Three qubits on a triangle with YY coupling, and one mode with transverse coupling

With Pauli matrices X, Y, Z and an untruncated oscillator a, in units of a's quantum,
H = 0.5(Z₁ + Z₂ + Z₃) − 0.25(Y₁Y₂ + Y₁Y₃ + Y₂Y₃) + a†a + 0.5(X₁ − X₃)(a + a†).
Bound the ground energy E from below, by sums of squares and by constraints on the ground state's moments.

Bounds are rounded outwards (lower ones down, upper ones up). Gaps and percentages come from the printed numbers, unless stated otherwise.

H is real and commutes with Z₁Z₂Z₃(−1)^(a†a) and the relabelling (3 → 1, 1 → 3, a → −a). A Ritz state with up to 10 quanta gives E ≤ −1.99158656, which is S ≈ 0.376 below the uncoupled level at −1.616. Dropping the square A†A with A = 0.5(X₁ − X₃) + a leaves −0.5 + 0.5(Z₁ + Z₂ + Z₃) − 0.25(Y₁Y₂ + Y₁Y₃ + Y₂Y₃) + 0.5X₁X₃, so E ≥ −2.3282, a gap of 0.90 S.

Any other squares A†A may be dropped too, if what remains acts on the qubits alone. Letting A combine a, a† and qubit operators of the same symmetry gives −2.0382, closing 86% of that gap. Further terms in A, the best pair first, with the runners-up in brackets:
X₁Z₂X₃a and X₁Z₂X₃a†: −1.9927, 99.7% closed (in their place, the pair with X₁X₃a would reach about −1.9927 and that with Z₁Z₂Z₃a −2.0053).

Pruned and rounded, such a certificate is H = R + Σ Qᵢⱼvᵢ†vⱼ, with Q positive semidefinite and given by its lower triangle:
v = (X₁Z₂ − Z₂X₃, X₁Z₂Z₃ − Z₁Z₂X₃, a, a†, X₁Z₂X₃a, X₁Z₂X₃a†),
Q = [0.257; 0.204, 0.179; −0.19, −0.166, 0.155; 0.19, 0.166, −0.154, 0.155; −0.296, −0.189, 0.176, −0.176, 0.481; −0.204, −0.189, 0.176, −0.176, 0.154, 0.209].
Expanding reproduces H's terms with oscillators, here up to adjoints and relabelling:
X₁a: 0.296 + 0.204 = 0.5
a†a: 0.155 + 0.155 + 0.481 + 0.209 = 1
iY₁a: 0.189 − 0.189 = 0
X₁Z₂a: −0.19 + 0.19 = 0
X₁Z₂Z₃a: −0.166 + 0.166 = 0
a²: −0.154 + 0.154 = 0
X₁Z₂X₃a²: 0.176 − 0.176 = 0
X₁Z₂X₃a†a: 2·0.176 − 2·0.176 = 0
What remains is R = −1.236 + 0.092(Z₁ + Z₃) + 0.5Z₂ − 0.25(Y₁Y₂ + Y₂Y₃) + 0.514X₁X₃ + 0.108Y₁Y₃ + 0.352X₁Z₂X₃, whose lowest eigenvalue gives E ≥ −2.006. This short version closes 96% of the first gap.

Allowing every A that is linear in the oscillator is the same as minimizing ⟨H⟩ over moments of degree 2 with all ⟨A†A⟩ ≥ 0, and gives −1.99173. An eigenstate also has ⟨[H, O]⟩ = 0, which that optimum violates. Of the most violated cases, these four gain most, with shares from unrounded bounds:
[H, X₁a] = −0.5 + 0.5X₁X₃ − X₁a + iY₁a + 0.5i(Z₁Y₂a + Z₁Y₃a) has the mean 8.4e-4. Imposed alone, it closes under 1% of what is left.
[H, X₁Z₂a] = −0.5Z₂ + 0.5X₁Z₂X₃ − X₁Z₂a + iY₁Z₂a − 0.5i(X₁X₂Y₃a − Z₁Z₂Y₃a) has the mean −8.4e-4. Imposed alone, it closes under 1% of what is left.
[H, iX₁Y₂a²] = −iY₂a + iX₁Y₂X₃a − 0.5Z₁a² + X₁X₂a² − Y₁Y₂a² − 2iX₁Y₂a² − 0.5Z₁Y₂Y₃a² has the mean 4.1e-4. Imposed alone, it closes under 1% of what is left.
[H, iY₁Z₃a] = −0.5(Y₁Y₃ + Z₁Z₃) + 0.5X₃a + X₁Z₃a − iY₁Z₃a + 0.5Y₁Y₂X₃a − Y₁Y₃a² − Y₁Y₃a†a − Z₁Z₃a² − Z₁Z₃a†a has the mean 8.5e-4. Imposed alone, it closes under 1% of what is left.
A ground state has ⟨O†[H, O]⟩ ≥ 0 as well, since O cannot lower its energy. One case limits the fourth moment:
O = a²: ⟨X₁a†²a − X₃a†²a + 2a†²a²⟩ ≤ 0.

In the table O runs over the products whose commutator fits the degree, and ⟨Oᵢ†[H, Oⱼ]⟩ is a positive matrix. A row keeps the bound from a subset of its constraints if that came out higher.
constraints | moments | lower bound | gap/S | time
degree 2: squares | 59 | −1.99173 | 3.8e-4 | 10 ms
and [H, O] | 59 | −1.991603 | 4.4e-5 | 20 ms
and O†[H, O] | 59 | −1.991603* | 4.4e-5 | 0.1 s
degree 4: squares alone | 137 | −1.99173 | 3.8e-4 | 80 ms
and O†[H, O] for O = a² | 137 | −1.9915958 | 2.5e-5 | 60 ms
and [H, O] | 137 | −1.99158683 | 7.2e-7 | 70 ms
and O†[H, O] | 137 | −1.99158683* | 7.2e-7 | 1 s
*Proved, but the solver was too inaccurate to tell whether these constraints give more.
Squares of degree 4 alone gain nothing, as their quartic terms cannot cancel. The solver's residuals are bounded with the ground state's ‖aᵏψ‖ ≤ 1, which follows from taking those powers for O. Maximizing ⟨H⟩ under the last row's constraints gives E ≤ −1.9915779 with no trial state.

With ⟨H⟩ held below the Ritz bound, the sixth row encloses these moments of the equal mixture of ground states:
moment | first row's optimum (uncertified) | proved
⟨Z₁⟩ | −0.653 | [−0.6532, −0.6530]
⟨Z₂⟩ | −0.945 | [−0.9449, −0.9448]
⟨Y₁Y₂⟩ | 0.256 | [0.2558, 0.2559]
⟨Y₁Y₃⟩ | 0.275 | [0.2759, 0.2760]
⟨X₁a⟩ | −0.529 | [−0.5286, −0.5285]
⟨a²⟩ | 0.529 | [0.5285, 0.5286]
⟨a†a⟩ | 0.388 | [0.3879, 0.3880]